Lower bounds from smaller clusters, for a biexciton on an ionized donor with hole mass 1 and electron mass 1 in a plane

Five point charges move in a continuous plane, with H = Σ pᵢ²/2mᵢ + Σᵢ<ⱼ qᵢqⱼ/rᵢⱼ and ħ = 1. Particles 1 to 5 have charges +1, +1, +1, −1, −1 and masses ∞, 1, 1, 1, 1. E is the bottom of the spectrum, with identical particles symmetric in space. Labels such as 14 name groups of particles. Bound E by splitting H.

Bounds are rounded outwards (lower ones down, upper ones up). Gaps, and percentages of them, come from the printed numbers.

If H is split into pieces, E is at least the sum of their ground energies. An attraction −g/r with kinetic energy νk²/2, where the momentum k is conjugate to the separation, has the ground energy −2g²/ν. An isolated pair has ν = 1/mᵢ + 1/mⱼ:
attracting pairs | g | ν | energy alone
14, 15 | 1 | 1 | −2
24, 25, 34, 35 | 1 | 2 | −1

Drop the repulsions (12, 13, 23, 45) and divide each particle's kinetic energy equally among its attractions. Rounded down, the pairs get ν₁₄ = ν₁₅ = 1/3; ν₂₄ = ν₂₅ = ν₃₄ = ν₃₅ = 5/6, so E ≥ −2[2 × 1/(1/3) + 4 × 1/(5/6)] = −21.600. Better, particle 2 gives 0.5 to 24 and 0.5 to 25; 3 gives 0.5 to 34 and 0.5 to 35; 4 gives 0.66 to 14, 0.17 to 24 and 0.17 to 34; 5 gives 0.66 to 15, 0.17 to 25 and 0.17 to 35. Then ν₁₄ = ν₁₅ = 0.66; ν₂₄ = ν₂₅ = ν₃₄ = ν₃₅ = 0.67, and E ≥ −2[2 × 1/0.66 + 4 × 1/0.67] ≥ −18.001.

Any combination Σcₙpₙ with cⱼ − cᵢ = 1 (and c₁ = 0) is conjugate to the separation of i and j. A semidefinite program picks
k₁₄ = 0.236p₂ + 0.236p₃ + p₄ + 0.075p₅, ν₁₄ = 0.724
k₁₅ = 0.236p₂ + 0.236p₃ + 0.075p₄ + p₅, ν₁₅ = 0.724
k₂₄ = −0.653p₂ + 0.029p₃ + 0.347p₄ − 0.073p₅, ν₂₄ = 1.074
k₂₅ = −0.653p₂ + 0.029p₃ − 0.073p₄ + 0.347p₅, ν₂₅ = 1.074
k₃₄ = 0.029p₂ − 0.653p₃ + 0.347p₄ − 0.073p₅, ν₃₄ = 1.074
k₃₅ = 0.029p₂ − 0.653p₃ − 0.073p₄ + 0.347p₅, ν₃₅ = 1.074
To three decimals, Σνk² is 0.998p₂² + 0.998p₃² + 0.998p₄² + 0.998p₅² − 0.001p₂·p₃, and twice the kinetic energy is p₂² + p₃² + p₄² + p₅². Unrounded, the latter minus the former is positive semidefinite. So E ≥ −2[2 × 1/0.724 + 4 × 1/1.074] ≥ −12.974.

A triple can also keep part of a repulsion. Each takes a positive part of the kinetic form, which fixes its three ν (rounded here, with their shares of the isolated values; the rest of each is spent in triples that lack that pair). Its energy is at least inf (hφ)/φ for its Hamiltonian h and any φ > 0 (Barta). Here log φ is a polynomial of 255 terms in compactified distances, and Bernstein expansions verify the infimum. With optimized shares:
145: potential −0.44/r₁₄ − 0.44/r₁₅ + 0.54/r₄₅, with ν₁₄ = 0.3412 (34%), ν₁₅ = 0.3412 (34%), ν₄₅ = 0.3963 (20%). Its pair 14 alone would have −1.135, and the triple is above −1.1541.
245 (and likewise 345): potential −0.16/r₂₄ − 0.16/r₂₅ + 0.23/r₄₅, with ν₂₄ = 0.2708 (14%), ν₂₅ = 0.2708 (14%), ν₄₅ = 0.0049 (0.25%). Its pair 24 alone would have −0.1891, and the triple is above −0.1949.
124 (and likewise 125, 134, 135): potential −0.28/r₁₄ − 0.46/r₂₄ + 0.5/r₁₂, with ν₁₄ = 0.2711 (27%), ν₂₄ = 0.6842 (34%), ν₁₂ = 0.1231 (12%). Its pair 24 alone would have −0.6185, and the triple is above −0.6266.
234 (and likewise 235): potential −0.38/r₂₄ − 0.38/r₃₄ + 0.5/r₂₃, with ν₂₄ = 0.5203 (26%), ν₃₄ = 0.5203 (26%), ν₂₃ = 0.1728 (8.6%). Its pair 24 alone would have −0.5551, and the triple is above −0.5625.
So E ≥ −1.1541 − 2 × 0.1949 − 4 × 0.6266 − 2 × 0.5625 ≥ −5.176.

From above, 300 correlated Gaussians give E ≤ −3.538, in ball arithmetic. Relative to that energy:
pieces | E ≥ | gap | seconds
pairs, equal shares | −21.600 | 511% | –
pairs, tuned shares | −18.001 | 409% | –
pairs, mixed momenta | −12.974 | 267% | 0.02
triples | −5.176 | 46% | 92
Thus −5.176 ≤ E ≤ −3.538, from the row for triples. Triples close 83% of the gap that pairs leave.

The rest is uncertified. The triples' own trial energies add up to −5.108, so up to about 4.2% of their gap comes from bounding them, and the rest from the splitting. With the repulsions dropped, the best triples would give about −12.3. In the Gaussian state the repulsion is 2.10 (12, 13), 0.667 (23) and 1.41 (45), or 44% of the pairs' gap of 9.436. Each triple's mean in that state exceeds its bound. The last column is the loss, relative to |E|, of the best splitting without that triple and its copies.
triple | mean | excess, over all copies | loss without it
145 | −0.9817 | 0.1724 | 15%
245 (×2) | 0.0064 | 0.4026 | 10%
124 (×4) | −0.4712 | 0.6216 | 81%
234 (×2) | −0.3424 | 0.4402 | 17%

The relaxations' optimal ⟨1/r⟩, beside the Gaussian state's:
pairs | coupling | pairs' optimum | triples' optimum | Gaussians
12, 13 | +1 | dropped | 0.72 | 1.05
14, 15 | −1 | 5.52 | 3.0 | 2.96
23 | +1 | dropped | 0.30 | 0.667
24, 25, 34, 35 | −1 | 3.72 | 1.7 | 1.33
45 | +1 | dropped | 0.63 | 1.41